Ground-state bootstrap of a soft mode with two components

On the whole of ℝ², with ħ = 1, H = ½(p_x² + p_y²) + V and
  V = 0.25(x² + y²) + (x² + y²)² − 0.25x²y² − 0.25(x³ − 3xy²) + 0.25xy.
Bound the ground energy E₀ on both sides.

Bounds, including derived ones, are rounded outwards (lower ones down, upper ones up). Widths, growth factors and percentages come from the printed numbers, and keep two significant digits.

Expanded, V = x⁴ + 1.75x²y² + y⁴ − 0.25x³ + 0.75xy² + 0.25x² + 0.25xy + 0.25y². The partial derivatives of V are
  V_x = 4x³ + 3.5xy² − 0.75x² + 0.75y² + 0.5x + 0.25y
  V_y = 3.5x²y + 4y³ + 1.5xy + 0.25x + 0.5y
Stationarity, ⟨[H, O]⟩ = 0, gives
  O = xp_x: ⟨p_x²⟩ = 4⟨x⁴⟩ + 3.5⟨x²y²⟩ − 0.75⟨x³⟩ + 0.75⟨xy²⟩ + 0.5⟨x²⟩ + 0.25⟨xy⟩
  O = yp_y: ⟨p_y²⟩ = 3.5⟨x²y²⟩ + 4⟨y⁴⟩ + 1.5⟨xy²⟩ + 0.25⟨xy⟩ + 0.5⟨y²⟩
  O = p_x: 4⟨x³⟩ + 3.5⟨xy²⟩ − 0.75⟨x²⟩ + 0.75⟨y²⟩ + 0.5⟨x⟩ + 0.25⟨y⟩ = 0
  O = p_y: 3.5⟨x²y⟩ + 4⟨y³⟩ + 1.5⟨xy⟩ + 0.25⟨x⟩ + 0.5⟨y⟩ = 0
So E₀ = ⟨ε⟩, with ε = 3x⁴ + 5.25x²y² + 3y⁴ − 0.625x³ + 1.875xy² + 0.5x² + 0.5xy + 0.5y².

Every state has ⟨O†O⟩ ≥ 0, and the ground state also has ⟨O†[H, O]⟩ ≥ 0, as O cannot lower its energy. For O = ∂_x + W, with a polynomial W, these are ⟨P⟩ ≥ 0 and ⟨N⟩ ≥ 0, where
  P = xV_x + W² − W_x, N = ½V_xx − 2WV_x + 0.5|∇W|², and likewise in the other variables.

From below:
  O = ∂_x − 0.1 + 1.7x + 0.1y − 0.2x² + 0.4y²: P₁ = 4.04x⁴ + 3.34x²y² + 0.16y⁴ − 1.43x³ − 0.04x²y + 2.11xy² + 0.08y³ + 3.43x² + 0.59xy − 0.07y² + 0.06x − 0.02y − 1.69
  O = ∂_y + 0.1x + 1.7y: P₂ = 3.5x²y² + 4y⁴ + 1.5xy² + 0.01x² + 0.59xy + 3.39y² − 1.7
  ε − 0.5P₁ − 0.5P₂ = 0.98x⁴ + 1.83x²y² + 0.92y⁴ + 0.09x³ + 0.02x²y + 0.07xy² − 0.04y³ − 1.22x² − 0.09xy − 1.16y² − 0.03x + 0.01y + 1.695
This equals 1.25 + vᵀGv, where the positive pivots of G's Gaussian elimination show that it is a sum of squares:
  v = (y², x², y, x, 1), G = [0.92, 0.915, −0.02, 0.035, −0.623; 0.915, 0.98, 0.01, 0.045, −0.635; −0.02, 0.01, 0.086, −0.045, 0.005; 0.035, 0.045, −0.045, 0.05, −0.015; −0.623, −0.635, 0.005, −0.015, 0.445], pivots ≈ 0.92, 0.070, 0.073, 0.015, 0.013
Hence E₀ ≥ 1.25.

From above:
  O = ∂_x + 2.7x: N₃ = −21.6x⁴ − 18.9x²y² + 4.05x³ − 4.05xy² + 3.3x² − 1.35xy + 1.75y² − 0.75x + 3.895
  O = ∂_y + 2.7y: N₄ = −18.9x²y² − 21.6y⁴ − 8.1xy² + 1.75x² − 1.35xy + 3.3y² + 0.75x + 3.895
  −ε − 0.2N₃ − 0.2N₄ = 1.32x⁴ + 2.31x²y² + 1.32y⁴ − 0.185x³ + 0.555xy² − 1.51x² + 0.04xy − 1.51y² − 1.558
This equals −2.14 + vᵀGv:
  v = (y², xy, x², y, x, 1), G = [1.32, 0, 0.97, 0, 0.12, −0.8; 0, 0.37, 0, 0.1575, 0.002, 0.01; 0.97, 0, 1.32, −0.002, −0.0925, −0.8; 0, 0.1575, −0.002, 0.09, 0.01, 0; 0.12, 0.002, −0.0925, 0.01, 0.09, 0; −0.8, 0.01, −0.8, 0, 0, 0.582], pivots ≈ 1.3, 0.37, 0.61, 0.023, 0.022, 0.016
Hence E₀ ≤ 2.14.

Give weight 1 to x and y and weight 2 to each momentum. Both conditions, for all O up to a total weight, and stationarity, for products of two such O, form a semidefinite program in the moments. Its least and greatest ⟨H⟩ bound E₀, and its duals are checked exactly. The width between the bounds is relative to the zero-point energy, E₀ − min V ≈ 1.59.

constraints | free moments | lower | upper | width | seconds
⟨V⟩ with position moments only | 14 | −0.0001 | none | — | 0.01
weight 2, without ⟨O†[H, O]⟩ ≥ 0 | 11 | 1.31 | none | — | 0.01
weight 2 (8 operators) | 17 | 1.31 | 2.04 | 0.46 | 0.03
weight 3 (16 operators) | 35 | 1.5828 | 1.618 | 0.022 | 0.08
weight 4 (30 operators) | 52 | 1.585484 | 1.58594 | 2.9×10⁻⁴ | 0.3
weight 5 (50 operators) | 85 | 1.58549472 | 1.58549514 | 2.6×10⁻⁷ | 2

Trial states give E₀ ≤ 1.5923 (Hartree product) and E₀ ≤ 1.58549474 (44 oscillator states a variable). The bootstrap's upper bound passes the first at weight 4.

With constraints left out at weight 4, each bound's distance from the opposite end of the best interval, [1.58549472, 1.58549474], grows by the factor in brackets:

restriction | lower | upper
no product of two momenta | 1.585402 (×8.6) | 1.58599 (×1.1)
no O above weight 2 mixes variables | 1.5790 (×600) | 1.607 (×48)
⟨O†[H, O]⟩ ≥ 0 only to weight 3, stationarity kept | 1.5833 (×200) | 1.618 (×73)
⟨O†O⟩ only to weight 3 | 1.5838 (×160) | 1.5944 (×20)
no O of weight 4 acts on y | 1.5841 (×130) | 1.607 (×48)

The same constraints bound other means. The further columns are uncertified.

mean of | certified at weight 4 | a loose optimum at weight 2, without ⟨O†[H, O]⟩ ≥ 0 | Hartree product state
x | [−0.00077, −0.00048] | −0.00012 | −0.0044
y | [0.00194, 0.00222] | 0.0041 | 0.00027
x² | [0.24993, 0.25033] | 0.30 | 0.25
y² | [0.24999, 0.25039] | 0.30 | 0.25
xy | [−0.00705, −0.00677] | −0.014 | 0 within 10⁻⁴
x⁴ | [0.17398, 0.17423] | 0.091 | 0.17
p_x² | [1.01684, 1.01726] | 0.83 | 1.02

The covariance of x and y is in [−0.00705, −0.00676], so they are anticorrelated. A Gaussian with variances 0.24 and 0.24 gives E₀ ≤ 1.6081, above the best upper bound by 1.4% of the zero-point energy. The harmonic approximation min V + ½Σω, with min V ≈ 0 and ω ≈ 0.5, 0.87, gives 0.685, which is provably too low.